Band minimum with Rashba spin–orbit coupling, in a square lattice with plane group p4

A spin-½ particle in the infinite plane has H = p² + 0.3 p₁σy − 0.3 p₂σx + V, where p₁ and p₂ are the components of −i∇ along ∇x and across it (on the side of ∇y), and

V = −0.3 C₁ + 0.3 C₂ − 0.3 C₃
C₁ = cos x + cos y
C₂ = cos(2x + y) + cos(x − 2y)
C₃ = cos(2x − y) + cos(x + 2y)

Lengths are in units of a/2π and energies of (2πħ/a)²/2m, for a square of side a. Reciprocal vectors G = (h, j) have integer entries, and |G|² = h² + j². Bound its least energy E₁ over all Bloch vectors.

Bounds are rounded outwards (lower ones down, upper ones up), and squared distances are rounded up. Percentages come from the printed numbers.

Term by term V ≥ −(0.3×2 + 0.3×2 + 0.3×2) = −1.8, and subdividing the cell proves V ≥ v = −0.958. First bound E₀, the least energy of p² + V, whose eigenfunction is positive and so fully symmetric.

function | t = p² | mean square
f₁ = 1 | 0 | 1
f₂ = cos x + cos y | 1 | 1
f₃ = cos x cos y | 2 | 1/4
f₄ = cos 2x + cos 2y | 4 | 1
f₅ = cos(2x + y) + cos(x − 2y) | 5 | 1
f₆ = cos(2x − y) + cos(x + 2y) | 5 | 1
f₇ = cos 2x cos 2y | 8 | 1/4
f₈ = cos(3x + y) + cos(x − 3y) | 10 | 1
f₉ = cos(3x − y) + cos(x + 3y) | 10 | 1

C₁f₁ = f₂
C₂f₁ = f₅
C₃f₁ = f₆
Vf₁ = −0.3 f₂ + 0.3 f₅ − 0.3 f₆
C₁f₂ = f₁ + 2 f₃ + (1/2) f₄
C₂f₂ = f₃ + (1/2) f₄ + f₇ + (1/2) f₈
C₃f₂ = f₃ + (1/2) f₄ + f₇ + (1/2) f₉
Vf₂ = −0.3 f₁ − 0.6 f₃ − 0.15 f₄ + 0.15 f₈ − 0.15 f₉

Orthogonal to f₁ and f₂, p² + V ≥ t + v ≥ 2 − 0.958 = 1.042. So E = −0.13 is a lower bound if the Schur complement of p² + V − E on f₁ and f₂ is nonnegative. Each other function lowers that by at most the product of its couplings over t + v − E, which leaves [[a, b], [b, c]], with
a = 0.13 − 0.18/4.172 ≥ 0.0868
c = 1.13 − 0.09/1.172 − 0.0225/3.172 − 0.045/9.172 ≥ 1.0412
b = −0.3
As a > 0 and ac ≥ b², E₀ ≥ −0.13. From above, f₁ + u f₂ has energy (−0.6 u + u²)/(1 + u²), and u = 0.28 gives E₀ ≤ −0.083. More functions give −0.11835 ≤ E₀ ≤ −0.11834.

Without V the least energy is min [p² − 0.3 |p|] = −0.0225, so E₁ ≥ −0.9805. Multiplying the minimizing spinor plane wave by that eigenfunction gives E₁ ≤ E₀ − 0.0225 ≤ −0.1408. Completing squares, H = (p₁ + 0.15σy)² + (p₂ − 0.15σx)² − 0.045 + V. A gauge field, even a matrix one, can't bring the kinetic energy below that of the spinor's modulus, so this diamagnetic inequality gives E₁ ≥ E₀ − 0.045 ≥ −0.1634. Or give a share s of p² to the spin terms and the rest to V, and add the two parts' least energies. These rows include the best of s = 0.1, 0.2, …, 0.9:

s | spin part ≥ | lattice part ≥ | E₁ ≥
0.1 | −0.2250 | −0.1299 | −0.3549
0.3 | −0.0750 | −0.1602 | −0.2352
0.5 | −0.0450 | −0.2066 | −0.2516

V's symmetries, with the spin turned to match, and time reversal leave 1/4 of the zone, a triangle with corners Γ = (0, 0), M = (1/2, 1/2) and M′ = (1/2, −1/2). Keep 138 spinor waves, and use H ≥ p² − 0.3 |p| − 0.958 on the rest, with |p| ≥ |G| − max |k|, in a Schur complement at energy 0.5, to get a lower matrix. Cut the domain into cells, and let μ be the lower matrix's least eigenvalue at k, which is at most the lowest band there. For any point c, μ − |k − c|² is concave in k, so its least value at the corners bounds the whole cell. With rounded entries, eight triangles give E₁ ≥ −0.1505:

corners | μ there | c | squared distance to c | least difference
Γ, (1/8, 1/8), (1/4, 0) | −0.1259, −0.1444, −0.1359 | (0.14, 0.05) | 0.0221, 0.0059, 0.0146 | −0.1505
Γ, (1/4, 0), (1/8, −1/8) | −0.1259, −0.1359, −0.1444 | (0.14, −0.05) | 0.0221, 0.0146, 0.0059 | −0.1505
(1/8, −1/8), (1/4, 0), (1/4, −1/4) | −0.1444, −0.1359, −0.1133 | (0.17, −0.08) | 0.0041, 0.0128, 0.0353 | −0.1487
(1/8, 1/8), (1/4, 1/4), (1/4, 0) | −0.1444, −0.1133, −0.1359 | (0.17, 0.08) | 0.0041, 0.0353, 0.0128 | −0.1487
(1/4, −1/4), (1/2, 0), M′ | −0.1133, −0.0519, 0.0376 | (0.31, −0.19) | 0.0072, 0.0722, 0.1322 | −0.1241
(1/4, 0), (1/4, 1/4), (1/2, 0) | −0.1359, −0.1133, −0.0519 | (0.25, 0.08) | 0.0064, 0.0289, 0.0689 | −0.1423
(1/4, 0), (1/2, 0), (1/4, −1/4) | −0.1359, −0.0519, −0.1133 | (0.25, −0.08) | 0.0064, 0.0689, 0.0289 | −0.1423
(1/4, 1/4), M, (1/2, 0) | −0.1133, 0.0376, −0.0519 | (0.31, 0.19) | 0.0072, 0.1322, 0.0722 | −0.1241

Ritz's value at (7/64, −7/64), found by the bisection below, gives E₁ ≤ −0.144745. The slack is the distance to the best upper bound, as a share of E₀ − E₁ ≈ 0.0264. Now bisect the worst cell repeatedly, each half keeping its parent's bound if that is better. Here the corner values and distances aren't rounded.

method | E₁ ≥ | slack | time
diamagnetic | −0.1634 | 71% | –
sharing, s = 0.3 | −0.2352 | 343% | –
one triangle | −0.2392 | 358% | 15 ms
eight triangles | −0.1498 | 19% | 0.2 s
30 triangles | −0.14542 | 2.6% | 0.6 s
120 triangles | −0.144755 | 0.038% | 2.7 s

So −0.144755 ≤ E₁ ≤ −0.144745. At Γ the band is at least −0.1259, so the minimum isn't there. The spin terms gain between 1.17 and 1.18 times what they do without V. At other couplings:

spin–orbit terms times | E₀ − E₁ | without V | a near-best k
0.5 | [0.0065, 0.0066] | 0.0056 | (0.05, 0.05)
1 | [0.0263, 0.0265] | 0.0225 | (0.11, −0.11)
1.5 | [0.0605, 0.0606] | 0.0506 | (0.17, 0.17)